Ground-state energy in the plane of matter with the softened repulsion 1/(r² + 0.25)^(3/2)

Identical classical particles lie in the plane at mean density 1, with the pair energy v(r) = 1/(r² + 0.25)^(3/2). Bound e₀, the infimum of the energy per particle e over all periodic configurations, with any cell and any number of particles in it.

Bounds are rounded outwards (lower ones down, upper ones up). Gaps come from the printed bounds.

The potential is a mixture of Gaussians, v = ∫ exp(−τr²) dμ with dμ = τ^(1/2) exp(−0.25τ) dτ/Γ(3/2). Each is positive and has a positive transform, so it contributes at least the larger of 0 and [(π/τ) − 1]/2. So split v at τ = π into the narrow part s and the wide part w, with ŵ(k) = ∫₀^π (π/τ) exp(−π²k²/τ) dμ. Poisson summation gives
e = b + ½ Σ n s(r) + ½ Σ m ŵ(k),
where n is the mean number of partners at distance r, m ≥ 0 is the Bragg intensity at |k| > 0 (1 for each reciprocal vector of a lattice), and transforms use exp(−2πik·x). Both sums are nonnegative, as in Onsager's argument, so e₀ ≥ b = [ŵ(0) − w(0)]/2 ≈ (9.92628 − 2.67176)/2, which rounds down to 3.62726.

Crystals, with both sums taken over all shells and their tails bounded:
crystal | first two r (n) | ½ Σ n s | first two k (m) | ½ Σ m ŵ | e, at most
triangular | 1.075 (6), 1.861 (6) | 0.0571 | 1.075 (6), 1.861 (6) | 0.0529 | 3.7373
square | 1 (4), 1.414 (4) | 0.0719 | 1 (4), 1.414 (4) | 0.0662 | 3.7654
honeycomb | 0.877 (3), 1.52 (6) | 0.13684 | 0.76 (1.5), 1.316 (6) | 0.14773 | 3.9119
kagome | 0.931 (4), 1.612 (4) | 0.121514 | 0.62 (0.67), 1.075 (0.67) | 0.172531 | 3.9214
Carried to more digits, the first has e ≤ 3.73728620328.

The sums can't both be small. For any radial Schwartz function g, Σ n g(r) − Σ m ĝ(k) = ĝ(0) − g(0), so g ≤ s and ĝ ≥ −ŵ give Cohn and Kumar's bound e₀ ≥ b + [ĝ(0) − g(0)]/2. One shell, the same in r and k, satisfies this identity for every cubic in x = πr² times e⁻ˣ if 2x² − 9x + 6 = 0 and n = m = eˣ/(2x − 1). The larger root is x = 3.686, so r = 1.0832 and n = 6.260. A cubic can thus gain at most (6.260/2)(0.01770 + 0.01640), which rounds up to 0.107. With x = πr² and y = πk², the transform takes x, x², x³ times e⁻ˣ to 1 − y, 2 − 4y + y², 6 − 18y + 9y² − y³ times e⁻ʸ. So
g = (−0.0686 + 0.11x + 0.158x² − 0.0355x³) e⁻ˣ has
ĝ = (0.1444 − 0.103y − 0.1615y² + 0.0355y³) e⁻ʸ.
Interval arithmetic proves both inequalities for this pair, which gains 0.1065: e₀ ≥ 3.7337.

Optimized polynomials, verified in the same way. Gaps are relative to the correlation energy, 2.546, by which the upper bound undercuts the 6.283 of uncorrelated particles. The shells (uncertified) are the first with a weight over 0.001 in the relaxed optimum, the cheapest n, m ≥ 0 that obey Poisson's formula to that degree. No configuration need have them.
degree | r (n) | k (m) | lower bound | gap | seconds
3 | 1.083 (6.26) | 1.083 (6.26) | 3.73399 | 0.13% | 0.07
7 | 1.075 (6.03), 1.92 (9.31) | 1.075 (6.03), 1.92 (9.31) | 3.736960 | 0.013% | 0.1
11 | 1.075 (6.01), 1.884 (7.32) | 1.075 (6.01), 1.884 (7.32) | 3.7371880 | 0.0039% | 0.1
19 | 1.075 (6), 1.861 (6) | 1.075 (6), 1.861 (6) | 3.73728599 | 8.4×10⁻⁶% | 0.2
31 | 1.075 (6), 1.861 (6) | 1.075 (6), 1.861 (6) | 3.73728620279 | 1.9×10⁻⁸% | 0.5
So 3.73728620279 ≤ e₀ ≤ 3.73728620328.

With the g of degree 31, Σ n (s − g) is at most twice the gap of 4.9×10⁻¹⁰ in any configuration at least as good as the best crystal here. For r ≤ 0.85, s − g ≥ 0.048, so a particle averages at most 2.1×10⁻⁸ partners there, where an ideal gas has 2.3. For r ≤ 0.95, s − g ≥ 0.0098, so a particle averages at most 1.0×10⁻⁷ partners there, where an ideal gas has 2.8. For 1.25 ≤ r ≤ 1.55, s − g ≥ 0.0018, so a particle averages at most 5.5×10⁻⁷ partners there, where an ideal gas has 2.6.